A strict-correlation bound on the ground state of seven electrons hopping on 8 sites of a triangular lattice

A finite lattice model has seven spin-½ electrons, at most two per site. Along two unit vectors at 60°, the sites are A (2,0), B (3,0), C (2,1), D (1,2), E (2,2), F (0,3), G (1,3), H (2,3):

   A B
    C
   D E
  F G H

The Coulomb pair energy 120/r is rounded to w = 120, 69, 60, 45, 40 at squared distances r² = 1, 3, 4, 7, 9. A pair on one site has w = 180. With n_i counting the particles on site i, the Hamiltonian is Ĥ = T + W, where W is the total repulsion and T hops with amplitude −t = −30 along the bonds AB, AC, BC, CD, CE, DE, DF, DG, EG, EH, FG, GH. E₀ is its lowest eigenvalue.

Bounds are rounded outwards (lower ones down, upper ones up). Gaps come from the printed numbers.

The pair energies are
    A   B   C   D   E   F   G   H
A 180 120 120  69  60  45  45  40
B     180 120  60  69  40  45  45
C         180 120 120  60  69  60
D             180 120 120 120  69
E                 180  69 120 120
F                     180 120  60
G                         180 120
H                             180

Upper bounds. Without hopping, a best configuration (list of occupied sites) is AABFFHH, with repulsion 1530, so E₀ ≤ 1530. A trial vector from diagonalizing 3920 states of least |S_z| gives E₀ ≤ 1332.16, with ⟨n⟩ = A 1.32, B 1.32, C 0.34, D 0.35, E 0.35, F 1.49, G 0.35, H 1.49 (rounding makes them total 7.01). Gaps are relative to the 197.84 that hopping gains.

Lower bounds. For any potential u, Ĥ = (T + Σ u_i n_i) + (W − Σ u_i n_i). The first part describes free fermions, and is at least the sum of its lowest filled levels, which are rounded down here. The second is classical, and is at least its minimum over the 1016 configurations.
1. Take u = 0. The filled levels sum to −2·100.15 − 2·56.55 − 2·18.55 + 0.00 = −350.50. The classical minimum is 1530, at AABFFHH (tied with ABBFFHH). So E₀ ≥ 1179.50 (gap 77%).
2. Take the mean field of the trial occupations, Σ_{j≠i} w_ij ⟨n_j⟩ + 90⟨n_i⟩, rounded and shifted: u = (42, 42, 170, 144, 144, 0, 151, 0). The filled levels sum to −2·24.30 − 2·5.03 + 2·0.86 + 72.00 = 15.06. The classical minimum is 1801 − 700 = 1101, at ABCDGGH (tied with ABCEFGG). So E₀ ≥ 1116.06 (gap 109%).
3. Maximize over u, which is Kohn–Sham theory with the strictly correlated functional, and round: u = (0, 0, 50, 64, 64, 2, 58, 2). The filled levels sum to −2·60.24 − 2·41.97 − 2·6.92 + 30.00 = −188.26. The classical minimum is 1552 − 70 = 1482, at AABEFFH (tied with AABEFGH, ABBDFGH, ABBDFHH, ABCDFHH, ABCEFFH and ABCFFHH). So E₀ ≥ 1293.74 (gap 19%).

Before u is rounded, mixtures of the free ground states and of the classical minima share one density, A 1.30, B 1.30, C 0.40, D 0.39, E 0.39, F 1.39, G 0.44, H 1.39 (uncertified). The gap of 38.42 has two sources: the trial vector lies 9.17 above step 3's sum of levels and 29.25 above its classical minimum. Eight of the vector's likeliest configurations are
configuration | repulsion W | Σu | W − Σu above its minimum | probability
ABCFFHH | 1540 | 58 | 0 | 0.076
AABFFHH | 1530 | 8 | 40 | 0.071
ABBFFHH | 1530 | 8 | 40 | 0.071
ABBDFHH | 1552 | 70 | 0 | 0.052
AABEFFH | 1552 | 70 | 0 | 0.052
AABDFHH | 1556 | 70 | 4 | 0.050
ABBEFFH | 1556 | 70 | 4 | 0.050
ABCEFFH | 1602 | 120 | 0 | 0.036

Changing the hopping, with u optimized anew and each gap relative to that hopping's gain:
t | E₀ ≥, with u = 0 | E₀ ≥, best u | E₀ ≤ | gap
2 | 1506.6 | 1525.615 | 1526.102 | 12%
8 | 1436.5 | 1489.56 | 1500.32 | 36%
20 | 1296.3 | 1386.49 | 1417.01 | 27%
30 | 1179.5 | 1293.74 | 1332.16 | 19%
80 | 595.4 | 753.87 | 828.17 | 11%
200 | −806.5 | −613.81 | −535.11 | 3.8%